Which excitation classes a density-matrix bound needs: 1,4-diazabutadiene (HNCHCHNH), (8e, 6o)

The model geometry is planar C2h, with these bond lengths in Å: C1–N1, C2–N2 1.26; C1–C2 1.48; N1–H1, N2–H4 1.02; C1–H2, C2–H3 1.09. Angles: N1–C1–C2 127°, H2–C1–C2 116°, H1–N1–C1 115°. Dihedrals: N1–C1–C2–N2 180°, H1–N1–C1–C2 0°. H is the Coulomb Hamiltonian of 8 electrons in the 6 natural orbitals of a ¹Ag CASSCF/def2-SVP solution, with 11 inner orbitals (6 ag, 5 bu) kept full. This finite model is defined by its integrals in double precision, and its lower bounds say nothing about the continuum.

Orbitals (C2h labels; main atomic weights):
1 (ag): σ(C–C, N–H); N 2s 38%, N 2p 27%, C 2p 12%
2 (bu): nonbonding; N 2p 40%, N 2s 38%
3 (au): π(C–N, C–C); C 2p 58%, N 2p 42%
4 (bg): π(C–N); N 2p 66%, C 2p 33%
5 (au): π*(C–N); N 2p 58%, C 2p 42%
6 (bg): π*(C–N, C–C); C 2p 65%, N 2p 34%

The determinant Φ with occupations |222200⟩ lies at −186.7715 hartree. E is H's lowest singlet eigenvalue, in millihartree (mEh) from there, and −E will be called the correlation energy. If operators are sorted by whether each index is filled or empty in Φ, which classes tighten the lower bound?

Energy bounds are rounded outwards (lower ones down, upper ones up). The gaps and percentages that follow come from the printed numbers.

⟨H⟩ is linear in the one- and two-electron density matrices (the moments), so its minimum under conditions that every state obeys is a lower bound, here certified in interval arithmetic. The minimizing moments are called the optimum. With annihilators a, occupations n = a†a and their total N, ⟨B†B⟩ ≥ 0 for any linear combination B of monomials aa (D), a†a† (Q) or a†a (G). For aaa (T1) or a†aa (T2), the three-electron terms cancel in ⟨B†B + BB†⟩ ≥ 0. The moments are spin-invariant, and obey the sum rules ⟨X(N − 8)⟩ = ⟨XS_z⟩ = 0 for X = 1 or a†a.

Full CI (33 ¹Ag functions) gives a state Ψ with the leading weights |222200⟩ 0.911, |221111⟩ 0.037, |222020⟩ 0.028, |220220⟩ 0.0091, |220202⟩ 0.0053, |222002⟩ 0.0053 and occupations 1.997, 1.997, 1.931, 1.893, 0.118, 0.063. Ψ proves E ≤ −70.5971 and is numerically exact, so a lower bound's gap to that is its own slack. DQG gives E ≥ −71.555 in 0.04 s, a gap of 0.9579 mEh, or 1.4% of the correlation energy.

Write o for an annihilator on the filled orbitals 1, 2, 3 and 4, and v for one on the empty 5 and 6. The column Φ has ⟨B†B⟩, or ⟨B†B + BB†⟩, in Φ for a monomial B on distinct spin orbitals. Moments are uncertified. Barring one class of monomials from the B of DQG gives:
class | monomials | Φ | E ≥ without it | factor on the gap
oo (D) | C(8,2) = 28 | 1 | −72.156 | ×1.63
ov (D) | 8×4 = 32 | 0 | −71.770 | ×1.22
vv (D) | C(4,2) = 6 | 0 | −72.169 | ×1.64
o†o† (Q) | C(8,2) = 28 | 0 | −75.91 | ×5.55
o†v† (Q) | 8×4 = 32 | 0 | −72.462 | ×1.95
v†v† (Q) | C(4,2) = 6 | 1 | −74.64 | ×4.22
o†o (G) | 8×8 = 64 | 0 | −74.26 | ×3.82
o†v (G) | 8×4 = 32 | 0 | −84.47 | ×14.5
v†o (G) | 4×8 = 32 | 1 | −83.68 | ×13.7
v†v (G) | 4×4 = 16 | 0 | −74.10 | ×3.66

Without vv, the optimum violates D, for example on orbitals 3 [π(C–N, C–C)], 4 [π(C–N)] and 6 [π*(C–N, C–C)]. Take B₁ = a₃↓a₃↑, B₂ = a₄↓a₄↑ and B₃ = a₆↓a₆↑.
rounded mean of | Ψ | optimum
B₁†B₁ = n₃↑n₃↓ | 0.947 | 0.954
B₂†B₂ = n₄↑n₄↓ | 0.928 | 0.936
B₃†B₃ = n₆↑n₆↓ | 0.013 | 0.013
B₁†B₂ = a†₃↑a†₃↓a₄↓a₄↑ | 0.021 | 0.026
B₁†B₃ = a†₃↑a†₃↓a₆↓a₆↑ | −0.076 | −0.106
B₂†B₃ = a†₄↑a†₄↓a₆↓a₆↑ | −0.073 | −0.077
For B = B₁ + B₂ + 9B₃, the last column gives ⟨B†B⟩ = 0.954 + 0.936 + 81×0.013 + 2×0.026 − 18×0.106 − 18×0.077 = −0.299, against 0.288 in Ψ.

Without o†o†, the optimum violates Q, for example on orbitals 2 [nonbonding], 4 [π(C–N)] and 5 [π*(C–N)]. Take B₁ = a†₅↑a†₅↓, B₂ = a†₄↑a†₄↓ and B₃ = a†₂↑a†₂↓.
rounded mean of | Ψ | optimum
B₁†B₁ = (1−n₅↑)(1−n₅↓) = 1 − n₅↑ − n₅↓ + n₅↑n₅↓ | 0.922 | 0.920
B₂†B₂ = (1−n₄↑)(1−n₄↓) = 1 − n₄↑ − n₄↓ + n₄↑n₄↓ | 0.035 | 0.032
B₃†B₃ = (1−n₂↑)(1−n₂↓) = 1 − n₂↑ − n₂↓ + n₂↑n₂↓ | 0.001 | −0.001
B₁†B₂ = a₅↓a₅↑a†₄↑a†₄↓ = a†₄↑a†₄↓a₅↓a₅↑ | −0.163 | −0.179
B₁†B₃ = a₅↓a₅↑a†₂↑a†₂↓ = a†₂↑a†₂↓a₅↓a₅↑ | −0.022 | −0.034
B₂†B₃ = a₄↓a₄↑a†₂↑a†₂↓ = a†₂↑a†₂↓a₄↓a₄↑ | 0.005 | −0.009
The last column's −0.001 for B₃ is already impossible, and the cross terms make it worse. For B = B₁ + 3B₂ + 3B₃, ⟨B†B⟩ = 0.920 + 9×0.032 − 9×0.001 − 6×0.179 − 6×0.034 − 18×0.009 = −0.241, against 0.226 in Ψ.

Without o†v, the optimum violates G, for example on orbitals 3 [π(C–N, C–C)], 4 [π(C–N)], 5 [π*(C–N)] and 6 [π*(C–N, C–C)]. Take B₁ = a†₅↑a₃↑, B₂ = a†₅↓a₃↓ and B₃ = a†₄↑a₆↑.
rounded mean of | Ψ | optimum
B₁†B₁ = n₃↑(1−n₅↑) = n₃↑ − n₃↑n₅↑ | 0.928 | 0.944
B₂†B₂ = n₃↓(1−n₅↓) = n₃↓ − n₃↓n₅↓ | 0.928 | 0.944
B₃†B₃ = (1−n₄↑)n₆↑ = n₆↑ − n₄↑n₆↑ | 0.018 | 0.048
B₁†B₂ = a†₃↑a₅↑a†₅↓a₃↓ = −a†₃↑a†₅↓a₅↑a₃↓ | 0.003 | 0.002
B₁†B₃ = a†₃↑a₅↑a†₄↑a₆↑ = a†₃↑a†₄↑a₆↑a₅↑ | −0.016 | −0.209
B₂†B₃ = a†₃↓a₅↓a†₄↑a₆↑ = a†₃↓a†₄↑a₆↑a₅↓ | −0.102 | −0.210
For B = B₁ + B₂ + 4B₃, the last column gives ⟨B†B⟩ = 0.944 + 0.944 + 16×0.048 + 2×0.002 − 8×0.209 − 8×0.210 = −0.692, against 1.206 in Ψ.

Now add one three-index class to DQG. An eigenvalue is the least value of a condition's mean square over B with coefficients of norm 1, here at the DQG optimum (– if above −10⁻⁵).
class | monomials | Φ | eigenvalue | E ≥ | gap closed
ooo (T1) | C(8,3) = 56 | 1 | – | −71.555 | 0%
oov (T1) | C(8,2)×4 = 112 | 0 | −0.0037 | −71.339 | 23%
ovv (T1) | 8×C(4,2) = 48 | 0 | −0.0035 | −71.337 | 23%
vvv (T1) | C(4,3) = 4 | 1 | – | −71.555 | 0%
o†oo (T2) | 8×C(8,2) = 224 | 0 | −0.00016 | −71.544 | 1.1%
o†ov (T2) | 8×8×4 = 256 | 0 | −0.0052 | −71.041 | 54%
o†vv (T2) | 8×C(4,2) = 48 | 1 | – | −71.555 | 0%
v†oo (T2) | 4×C(8,2) = 112 | 1 | – | −71.555 | 0%
v†ov (T2) | 4×8×4 = 128 | 0 | −0.0055 | −71.205 | 37%
v†vv (T2) | 4×C(4,2) = 24 | 0 | −0.00080 | −71.518 | 3.9%

Within o†ov, the DQG optimum violates T2, for example on orbitals 3 [π(C–N, C–C)], 4 [π(C–N)], 5 [π*(C–N)] and 6 [π*(C–N, C–C)]. Take B₁ = a†₃↓a₆↑a₄↑ and B₂ = a†₃↓a₅↑a₃↑ (braces are anticommutators).
rounded mean of | Ψ | DQG
{B₁†, B₁} = (1−n₃↓)n₄↑n₆↑ + n₃↓(1−n₄↑)(1−n₆↑) = n₃↓ − n₃↓n₄↑ − n₃↓n₆↑ + n₄↑n₆↑ | 0.0335 | 0.0383
{B₂†, B₂} = n₃↑(1−n₃↓)n₅↑ + (1−n₃↑)n₃↓(1−n₅↑) | 0.0149 | 0.0063
{B₁†, B₂} = [(1−n₃↓) + n₃↓]a†₄↑a†₆↑a₅↑a₃↑ = a†₄↑a†₆↑a₅↑a₃↑ | −0.0208 | −0.0187
In the last column the cross term's size exceeds the Cauchy–Schwarz limit √(0.0383×0.0063) = 0.0155. For B = B₁ + 2B₂, ⟨B†B + BB†⟩ = 0.0383 + 4×0.0063 − 4×0.0187 = −0.0113, against 0.0099 in Ψ. Alone, this 2×2 block gives E ≥ −71.423, closing 14% of the gap.

Two classes in the same B also bring their cross terms. The best six of the 21 pairs within T1 or T2:
pair | their separate shares | E ≥ | gap closed
o†ov with v†oo | 54% and 0% | −70.911 | 67%
o†ov with v†ov | 54% and 37% | −70.967 | 61%
o†oo with v†ov | 1.1% and 37% | −71.008 | 57%
o†ov with v†vv | 54% and 3.9% | −71.011 | 57%
o†oo with o†ov | 1.1% and 54% | −71.016 | 56%
o†ov with o†vv | 54% and 0% | −71.038 | 54%

Across o†ov and v†oo, the DQG optimum violates T2, for example on orbitals 3 [π(C–N, C–C)], 4 [π(C–N)], 5 [π*(C–N)] and 6 [π*(C–N, C–C)]. Take B₁ = a†₆↓a₄↑a₃↑, B₂ = a†₃↓a₆↑a₄↑ and B₃ = a†₄↓a₅↑a₄↑.
rounded mean of | Ψ | DQG
{B₁†, B₁} = n₃↑n₄↑(1−n₆↓) + (1−n₃↑)(1−n₄↑)n₆↓ = n₆↓ + n₃↑n₄↑ − n₃↑n₆↓ − n₄↑n₆↓ | 0.9142 | 0.9249
{B₂†, B₂} = (1−n₃↓)n₄↑n₆↑ + n₃↓(1−n₄↑)(1−n₆↑) | 0.0335 | 0.0383
{B₃†, B₃} = n₄↑(1−n₄↓)n₅↑ + (1−n₄↑)n₄↓(1−n₅↑) | 0.0212 | 0.0154
{B₁†, B₂} = [n₄↑ + (1−n₄↑)]a†₃↑a†₃↓a₆↓a₆↑ = a†₃↑a†₃↓a₆↓a₆↑ | −0.0763 | −0.1010
{B₁†, B₃} = [n₄↑ + (1−n₄↑)]a†₃↑a†₄↓a₆↓a₅↑ = a†₃↑a†₄↓a₆↓a₅↑ | −0.1023 | −0.0949
{B₂†, B₃} = −[n₄↑ + (1−n₄↑)]a†₄↓a†₆↑a₅↑a₃↓ = −a†₄↓a†₆↑a₅↑a₃↓ | 0.0248 | 0.0242
For B = B₁ − 7B₂ + 14B₃, the last column gives ⟨B†B + BB†⟩ = 0.9249 + 49×0.0383 + 196×0.0154 + 14×0.1010 − 28×0.0949 − 196×0.0242 = −0.1664, against 0.0539 in Ψ. Alone, this 3×3 block gives E ≥ −71.501, closing 5.6% of the gap.

Across o†ov and v†ov, the DQG optimum violates T2, for example on orbitals 3 [π(C–N, C–C)], 4 [π(C–N)], 5 [π*(C–N)] and 6 [π*(C–N, C–C)]. Take B₁ = a†₅↓a₆↑a₄↑, B₂ = a†₆↓a₆↑a₃↑, B₃ = a†₄↓a₅↑a₄↑ and B₄ = a†₄↓a₆↑a₃↑, with {B₂†, B₃} = 0.
rounded mean of | Ψ | DQG
{B₁†, B₁} = n₄↑(1−n₅↓)n₆↑ + (1−n₄↑)n₅↓(1−n₆↑) = n₅↓ − n₄↑n₅↓ + n₄↑n₆↑ − n₅↓n₆↑ | 0.03394 | 0.03756
{B₂†, B₂} = n₃↑n₆↑(1−n₆↓) + (1−n₃↑)(1−n₆↑)n₆↓ | 0.02188 | 0.01610
{B₃†, B₃} = n₄↑(1−n₄↓)n₅↑ + (1−n₄↑)n₄↓(1−n₅↑) | 0.02123 | 0.01541
{B₄†, B₄} = n₃↑(1−n₄↓)n₆↑ + (1−n₃↑)n₄↓(1−n₆↑) | 0.01444 | 0.01480
{B₁†, B₂} = −[n₆↑ + (1−n₆↑)]a†₄↑a†₆↓a₅↓a₃↑ = −a†₄↑a†₆↓a₅↓a₃↑ | 0.02478 | 0.02420
{B₁†, B₃} = [n₄↑ + (1−n₄↑)]a†₄↓a†₆↑a₅↓a₅↑ = a†₄↓a†₆↑a₅↓a₅↑ | −0.00061 | 0.00094
{B₁†, B₄} = −[n₆↑ + (1−n₆↑)]a†₄↑a†₄↓a₅↓a₃↑ = −a†₄↑a†₄↓a₅↓a₃↑ | −0.00064 | 0.00044
{B₂†, B₄} = −[n₃↑n₆↑ − (1−n₃↑)(1−n₆↑)]a†₄↓a₆↓ = (1 − n₃↑ − n₆↑)a†₄↓a₆↓ | −0.00156 | −0.00118
{B₃†, B₄} = [(1−n₄↓) + n₄↓]a†₄↑a†₅↑a₆↑a₃↑ = a†₄↑a†₅↑a₆↑a₃↑ | −0.01721 | −0.01500
For B = B₁ − 2B₂ − 2B₃ − 2B₄, the last column gives ⟨B†B + BB†⟩ = 0.03756 + 4×0.01610 + 4×0.01541 + 4×0.01480 − 4×0.02420 − 4×0.00094 − 4×0.00044 − 8×0.00118 − 8×0.01500 = −0.00896, against 0.01986 in Ψ. Alone, this 4×4 block gives E ≥ −71.476, closing 8.2% of the gap.

From the best pair, classes are added according to the eigenvalue that they expose at the last optimum.
added | eigenvalue | spin-adapted operators | E ≥ | gap over −E | DQG gap closed | seconds
o†ov, v†oo | −0.0061 | 140 | −70.911 | 0.44% | 67% | 0.07
v†ov | −0.00046 | 188 | −70.7819 | 0.26% | 81% | 0.08
v†vv | −0.00028 | 198 | −70.6743 | 0.11% | 92% | 0.1
o†vv | −0.00017 | 218 | −70.6433 | 0.065% | 95% | 0.1
o†oo | −0.00011 | 306 | −70.5988 | 0.0024% | 99.8% | 0.2
ooo, oov, ovv, vvv | not calculated | 396 | −70.5987 | 0.0023% | 99.8% | 0.2

With 35% of the operators, o†ov and v†oo bring 67% of what all of T1 and T2 bring.